Magnetization curves of an Ising model on the cation lattice of the Th₃P₄ structure type, with J₁, J₂, J₃ and J₄

The infinite cation lattice of the Th₃P₄ structure type has sites (1,0,−2), (−2,1,0), (2,3,0), (0,−2,1), (3,0,2), (0,2,3), repeated with periods (4,4,4), (4,−4,4) and (−4,4,4), with metric R² = x² + y² + z². Each site has a spin σ = ±1, and H = Σ J σᵢσⱼ, counting each pair once, with couplings labelled by symmetry class.

class | R² | example | pairs per site
1 | 14 | (−2,1,0) to (0,−2,1) | 4
2 | 20 | (−2,1,0) to (2,3,0) | 2
3 | 30 | (−2,1,0) to (3,0,2) | 4
4 | 46 | (6,1,0) to (0,−2,1) | 4

Bound the least energy per site E₀ at each magnetization M from 0 to 1, for (J₁, J₂, J₃, J₄) = (3, −2, 2, −1), (10, 1, 1, 1) and (8, 7, 2, 1).

With spatial averages M = ⟨σ⟩ and C = ⟨σᵢσⱼ⟩, the energy per site is E = 4J₁C₁ + 2J₂C₂ + 4J₃C₃ + 4J₄C₄. An inequality that holds in every state of a small cluster can be averaged over all the cluster's symmetry images. That makes it a linear constraint on these moments in any configuration, periodic or not. Below, a, b, c, … are the values on a cluster's sites, in order, and brackets give the classes of their pairs. Coexisting domains of two structures attain the chord between their points (M, E). Kanamori's method proves a chord to be E₀ by writing E minus the chord as a sum of nonnegative terms.

For (3, −2, 2, −1), E = 12C₁ − 4C₂ + 8C₃ − 4C₄. A search of periodic cells suggests these structures, with moments (M, C₁, C₂, C₃, C₄):
I: σ = +1 only where y ≡ 1 mod 2 (6-site cell); (−1/3, −1/3, 1, −1/3, −1/3); E = −28/3
II: σ = −1 only where z ≡ 1 mod 2 (6-site cell); (1/3, −1/3, 1, −1/3, −1/3); E = −28/3
III: σ = +1 everywhere; (1, 1, 1, 1, 1); E = 12

On the triangle a (6,1,0), b (2,3,0), c (0,−2,1) [ab in class 2; bc in 3; ac in 4], ⟨(b+c−a)²⟩ = 3 − 2C₂ + 2C₃ − 2C₄ ≥ 1, as the sum is odd, so L₁ = 1 − C₂ + C₃ − C₄ ≥ 0.
On the triangle a (6,1,0), b (2,3,0), c (0,2,3) [bc in 1; ab in 2; ac in 4], (b+c−a)² ≥ 1 gives L₂ = 1 + C₁ − C₂ − C₄ ≥ 0.
On (−2,1,0), (0,−2,1), (3,0,2) [ab, bc in 1; ac in 3], (a+b+c)² ≥ 1 gives L₃ = 1 + 2C₁ + C₃ ≥ 0.
Chord I–II is exact, as E + 28/3 = (8/3)L₁ + (4/3)L₂ + (16/3)L₃ ≥ 0.
On (−2,1,0), (3,0,2) [in class 3], L₄ = ⟨(1−a)(1−b)⟩ = 1 − 2M + C₃ ≥ 0.
On (−2,1,0), (0,−2,1) [in class 1], L₅ = ⟨(1−a)(1−b)⟩ = 1 − 2M + C₁ ≥ 0.
Chord II–III is exact, as E − (32M − 20) = 4L₂ + 8L₄ + 8L₅ ≥ 0.

So in a field, with energy E − hM, M = 1/3 for 0 < h < 32 and M = 1 for h > 32. A linear program at fixed M also bounds E₀, starting from the range that the one-site moment leaves each term alone (Fréchet's inequalities). The table gives its bound at the M of II as larger clusters are admitted, and the gap there, relative to the 32/3 by which II beats a random arrangement with the same M, which has E = 4/3.

M | 1/3 | gap
each term alone (Fréchet) | −44/3 | 50%
plus L on ≤ 3 sites | −28/3 | 0

For (10, 1, 1, 1), E = 40C₁ + 2C₂ + 4C₃ + 4C₄. The candidates are:
IV: σ = −1 only where z ≡ 2, 3 mod 4 (6-site cell); (0, −1/3, 1/3, −1/3, −1/3); E = −46/3
II: M = 1/3, E = −14
V: σ = −1 only where y ≡ 1 mod 4 (6-site cell); (2/3, 1/3, 1/3, 1/3, 1/3); E = 50/3
III: M = 1, E = 50

On (6,1,0), (0,−2,1), (3,0,2) [ac, bc in 1; ab in 4], (a+b+c)² ≥ 1 gives L₆ = 1 + 2C₁ + C₄ ≥ 0.
On (1,0,−2), (−2,1,0), (0,−2,1) [all pairs in class 1], (a+b+c)² ≥ 1 gives L₇ = 1 + 3C₁ ≥ 0.
On a (1,0,−2), b (−2,1,0), c (2,3,0), d (0,−2,1), e (3,0,2), f (0,2,3) [ab, ac, ad, bd, bf, ce, cf, de, ef in 1; ae, bc, df in 2; af, be, cd in 3], ⟨(a+b+c+d+e+f−1)²⟩ = 7 − 12M + 18C₁ + 6C₂ + 6C₃ ≥ 1, so L₈ = 1 − 2M + 3C₁ + C₂ + C₃ ≥ 0.
Chord IV–II is exact, as E − (4M − 46/3) = 2L₃ + 4L₆ + (22/3)L₇ + 2L₈ ≥ 0.
On (6,1,0), (0,−2,1) [in class 4], L₉ = ⟨(1−a)(1−b)⟩ = 1 − 2M + C₄ ≥ 0.
On a (1,0,−2), b (6,1,0), c (2,3,0), d (0,−2,1), e (3,0,2), f (0,2,3) [ac, ad, be, ce, cf, de, ef in 1; ae, bc, df in 2; ab, af, cd in 3; bd, bf in 4], ⟨(a+b+c+d+e+f−3)²⟩ = 15 − 36M + 14C₁ + 6C₂ + 6C₃ + 4C₄ ≥ 1, so L₁₀ = 7 − 18M + 7C₁ + 3C₂ + 3C₃ + 2C₄ ≥ 0.
Chord II–V is exact, as E − (92M − 134/3) = 2L₄ + (106/3)L₅ + (8/3)L₉ + (2/3)L₁₀ ≥ 0.
On (−2,1,0), (2,3,0) [in class 2], L₁₁ = ⟨(1−a)(1−b)⟩ = 1 − 2M + C₂ ≥ 0.
Chord V–III is exact, as E − (100M − 50) = 4L₄ + 40L₅ + 4L₉ + 2L₁₁ ≥ 0.
So M = 0 for 0 < h < 4, M = 1/3 for 4 < h < 92, M = 2/3 for 92 < h < 100 and M = 1 for h > 100.

For (8, 7, 2, 1), E = 32C₁ + 14C₂ + 8C₃ + 4C₄. The candidates are:
VI: σ = −1 only where x + y − z ≡ 1 mod 4 (6-site cell); (0, 0, −1, 0, 0); E = −14
VII: σ = −1 only where x + y ≡ 3 mod 4 (6-site cell); (1/3, 0, −1/3, 0, 0); E = −14/3
VIII: σ = −1 only where 5x − 5y + 2z ≡ 0, 5, 8, 13 mod 20 (30-site cell); (7/15, 1/15, −1/15, 1/3, 2/15); E = 22/5
IX: σ = −1 only at (4,2,−11), (0,−2,−7), (4,2,−3), (−1,4,−2), (3,0,2), (0,2,3), (4,−2,7), (0,2,11), (−2,−1,12), (2,3,16), with periods (8,0,0), (0,8,0), (4,4,28) (42-site cell); (11/21, 1/7, 1/21, 1/3, 1/7); E = 178/21
X: σ = −1 only at (1,8,−10), (2,3,−8), (8,2,−5), (1,0,−2), (1,8,−2), (−10,1,0), (6,1,0), (14,1,0), (5,−12,2), (5,−4,2), (13,−4,2), (0,−14,3), (0,−6,3), (0,2,3), (−8,10,3), (0,10,3), (−2,−1,4), (−7,0,6), (0,−6,11), (−2,−1,12), with periods (4,4,4), (12,−20,12), (−20,12,12) (96-site cell); (7/12, 3/16, 1/6, 7/16, 13/48); E = 155/12
V: M = 2/3, E = 58/3
III: M = 1, E = 58

On the tetrahedron a (6,1,0), b (0,−2,1), c (0,2,3), d (6,−1,4) [ad, bc in 2; ab, ac, bd, cd in 4], ⟨(a+b+c+d−1)²⟩ = 5 − 8M + 4C₂ + 8C₄ ≥ 1, so L₁₂ = 1 − 2M + C₂ + 2C₄ ≥ 0.
On the tetrahedron a (1,0,−2), b (−1,4,−2), c (−2,1,0), d (2,3,0) [ac, ad, bc, bd in 1; ab, cd in 2], ⟨(a+b+c+d−1)²⟩ = 5 − 8M + 8C₁ + 4C₂ ≥ 1, so L₁₃ = 1 − 2M + 2C₁ + C₂ ≥ 0.
Chord VI–VII is exact, as E − (28M − 14) = 8L₈ + 2L₁₂ + 4L₁₃ ≥ 0.
On a (6,1,0), b (0,−2,1), c (3,0,2), d (0,2,3), e (6,−1,4) [ac, bc, cd, ce in 1; ae, bd in 2; ab, ad, be, de in 4], ⟨(a+b+c+d+e−2)²⟩ = 9 − 20M + 8C₁ + 4C₂ + 8C₄ ≥ 1, so L₁₄ = 2 − 5M + 2C₁ + C₂ + 2C₄ ≥ 0.
On the sites of L₈, ⟨(a+b+c+d+e+f−3)²⟩ = 15 − 36M + 18C₁ + 6C₂ + 6C₃ ≥ 1, so L₁₅ = 7 − 18M + 9C₁ + 3C₂ + 3C₃ ≥ 0.
On a (4,2,−3), b (1,0,−2), c (4,−2,−1), d (−2,1,0), e (6,1,0), f (2,3,0), g (0,−2,1), k (3,0,2), l (0,2,3), add these lines, whose means follow the arrows:
  −3(a + c + d + e + g + l) − 4f − 5(b + k) → −32M
  ab + ae + af + bc + bd + bf + bg + ce + ck + dg + dl + ek + fk + fl + gk + kl → 16C₁
  2bk + ac + cg + df + ef + gl → 7C₂
  ak + be + bl + dk → 4C₃
Over 2⁹ states the least sum is −13, so L₁₆ = 13 − 32M + 16C₁ + 7C₂ + 4C₃ ≥ 0.
Chord VII–VIII is exact, as E − (68M − 82/3) = L₁₁ + 2L₁₄ + (4/3)L₁₅ + L₁₆ ≥ 0.
On a (4,2,−3), b (1,0,−2), c (4,−2,−1), d (4,6,−1), e (−2,1,0), f (6,1,0), g (2,3,0), k (0,−2,1), l (0,6,1), m (3,0,2), o (0,2,3), add:
  c + k − (e + f) − 4(a + o) − 6(b + d + l + m) − 8g → −40M
  2(ag + bg + dg + gl + gm + go) + ab + af + eo + mo → 16C₁
  2(bm + dl) + ad + eg + fg + lo → 8C₂
  am + bo − (cg + gk) → 0, in class 3
  2(bd + bl + dm + lm) − (ce + fk) → 6C₄
  al + do − (ak + co) → 0, in a further class 5, with R² = 48
Over 2¹¹ states the least sum is −18, so L₁₇ = 9 − 20M + 8C₁ + 4C₂ + 3C₄ ≥ 0.
Chord VIII–IX is not proved: E − ((214/3)M − 262/9) = (11/6)L₁₁ + L₁₄ + (22/9)L₁₅ + (1/6)L₁₆ + (2/3)L₁₇ ≥ 0 falls 2/9 short.
Chord IX–X is not proved: E − ((373/5)M − 2327/75) = (112/25)L₅ + (3/25)L₁₀ + (103/25)L₁₁ + (47/25)L₁₄ + (191/75)L₁₅ ≥ 0 falls 32/75 short.
Chord X–V is not proved: E − (77M − 487/15) = (32/5)L₅ + (3/5)L₁₀ + (23/5)L₁₁ + (7/5)L₁₄ + (31/15)L₁₅ ≥ 0 falls 7/15 short, at moments (3/5, 1/5, 1/5, 7/15, 1/5) for which no structure was found.
Chord V–III is exact, as E − (116M − 58) = 8L₄ + 32L₅ + 4L₉ + 14L₁₁ ≥ 0.
So M = 0 for 0 < h < 28, M = 1/3 for 28 < h < 68 and M = 1 for h > 116. This leaves out the structures next to an unproved chord. At M = 0 the linear program's bound, with Fréchet's inequalities always kept, drops from −14 to −22 without L₈, −16 without L₁₂ and −50/3 without L₁₃. No other single L matters there.

The searches whose results were kept took 0.8 s.